Barta's bound for the Heisenberg model on a 20-site fragment of the simple cubic lattice

For 20 spins 1/2, H = Σ Sᵢ·Sⱼ over 34 bonds: 1–3, 1–8, 2–3, 2–4, 2–9, 3–5, 3–10, 4–5, 4–6, 4–11, 5–12, 6–13, 7–8, 7–9, 8–10, 8–15, 9–10, 9–11, 9–16, 10–12, 10–17, 11–12, 11–13, 11–18, 12–14, 12–19, 13–14, 13–20, 15–17, 16–17, 16–18, 17–19, 18–19, 18–20. Bound the lowest energy E with total Sᶻ = 2, and the step from E to the lowest energy with Sᶻ = 3.

Bounds are rounded outwards (lower ones down, upper ones up) unless marked “about”. Errors and the step's range come from the printed bounds.

Rotating the sublattice {3,4,8,9,12,13,17,18} by π about z (Marshall) makes every exchange element −1/2, so E ≥ min Hψ/ψ for any ψ > 0 on the 125,970 configurations with 8 spins down. By Lieb–Mattis the ground state has spin (12 − 8)/2 = 2, so E is its energy. If a counts antiparallel bonds, ψ = 1 has Hψ/ψ = 8.5 − a. As a is at most 34 and averages 34×2×8×12/(20×19) = 1632/95, −25.5 ≤ E ≤ −8.678.

Take ψ = tᵃ with t = 1.23. Exchanging an antiparallel bond's spins adds −½t^(the change in a) to the diagonal energy. The worst configuration at 13 of the 25 values of a:
a | configurations | down spins of the worst | Hψ/ψ
34 | 1 | {3,4,8,9,12,13,17,18} | −8.5 − ½(10t⁻⁴ + 10t⁻⁵ + 4t⁻⁶ + 6t⁻⁷ + 4t⁻⁸) ≥ −14.125
29 | 10 | {3,4,7,8,12,13,17,18} | −6 − ½(t⁵ + 2t⁻² + 5t⁻³ + 7t⁻⁴ + 10t⁻⁵ + 4t⁻⁶) ≥ −13.295
27 | 58 | {3,4,8,9,11,12,13,17} | −5 − ½(t⁷ + 1 + 5t⁻² + 6t⁻³ + 7t⁻⁴ + 2t⁻⁵ + 2t⁻⁶ + 3t⁻⁷) ≥ −13.420
25 | 384 | {3,4,8,10,12,13,16,18} | −4 − ½(t⁴ + t³ + t² + t + 2 + 2t⁻¹ + 4t⁻² + 4t⁻³ + 6t⁻⁴ + 3t⁻⁵) ≥ −13.500
23 | 1824 | {3,4,7,8,11,13,17,18} | −3 − ½(t⁶ + t⁴ + t³ + 1 + 5t⁻¹ + 6t⁻² + 6t⁻³ + 2t⁻⁴) ≥ −13.371
21 | 6216 | {3,4,8,9,10,11,13,17} | −2 − ½(t⁶ + t⁵ + t⁴ + t + 3 + 4t⁻¹ + 8t⁻² + 2t⁻³) ≥ −13.206
19 | 14,512 | {1,4,8,10,11,12,13,17} | −1 − ½(t⁵ + 2t⁴ + t³ + 2t² + 2t + 4 + 3t⁻¹ + 4t⁻²) ≥ −12.912
17 | 19,626 | {2,3,9…13,15} | −½(t⁵ + t⁴ + 5t³ + 2t² + t + 5 + t⁻¹ + t⁻²) ≥ −12.570
15 | 13,792 | {3,6,9,10,13,14,16,17} | 1 − ½(2t⁵ + 2t⁴ + 3t³ + 3t² + 2t + 2 + t⁻¹) ≥ −11.802
13 | 5414 | {4,5,7…12} | 2 − ½(3t⁵ + 2t⁴ + 3t³ + 4t² + t) ≥ −10.944
11 | 1154 | {2,4,5,7,9,11,16,18} | 3 − ½(t⁸ + 2t⁵ + 3t⁴ + 2t³ + 2t² + t) ≥ −9.857
9 | 110 | {4,5,6,11…15} | 4 − ½(2t⁶ + 3t⁵ + 2t⁴ + 2t²) ≥ −7.488
7 | 4 | {1,2,3,7,8,9,10,15} | 5 − ½(2t⁶ + 2t⁵ + t⁴ + t³ + t²) ≥ −4.110
The other values of a give at least −13.974, so E ≥ −14.125.

For comparison, H is the sum of the stars of 4 and 5 bonds around {3,4,8,9,12,13,17,18}, with the minima −(4 + 2)/4 and −(5 + 2)/4, so E ≥ −6×1.5 − 2×1.75 = −12.5.

The eigenvector certifies −11.77209 ≤ E ≤ −11.77208. Barta's and Rayleigh's bounds, each optimized, with parameters counted after symmetry and errors relative to that upper end:
  tᵃ (1 parameter, 0.3 s): −14.013 (19%) and −10.952 (7.0%)
  a factor per bond and site (17 parameters, 0.9 s): −12.599 (7.0%) and −11.350 (3.6%)
  + pairs at distance 2 (38 parameters, 2 s): −12.456 (5.8%) and −11.505 (2.3%)
  + all pairs (60 parameters, 6 s): −12.342 (4.8%) and −11.563 (1.8%)
Rayleigh's best t is about 1.387, and at its unrounded value Barta's bound is about −22.9.

With 7 spins down, such functions give [−11.297, −10.47]. So by them alone the step lies between −11.297 + 11.563 = 0.266 and −10.47 + 12.342 = 1.872. That sector's eigenvector certifies [−10.55128, −10.55127], and the two eigenvectors narrow the difference to [1.2208, 1.22082].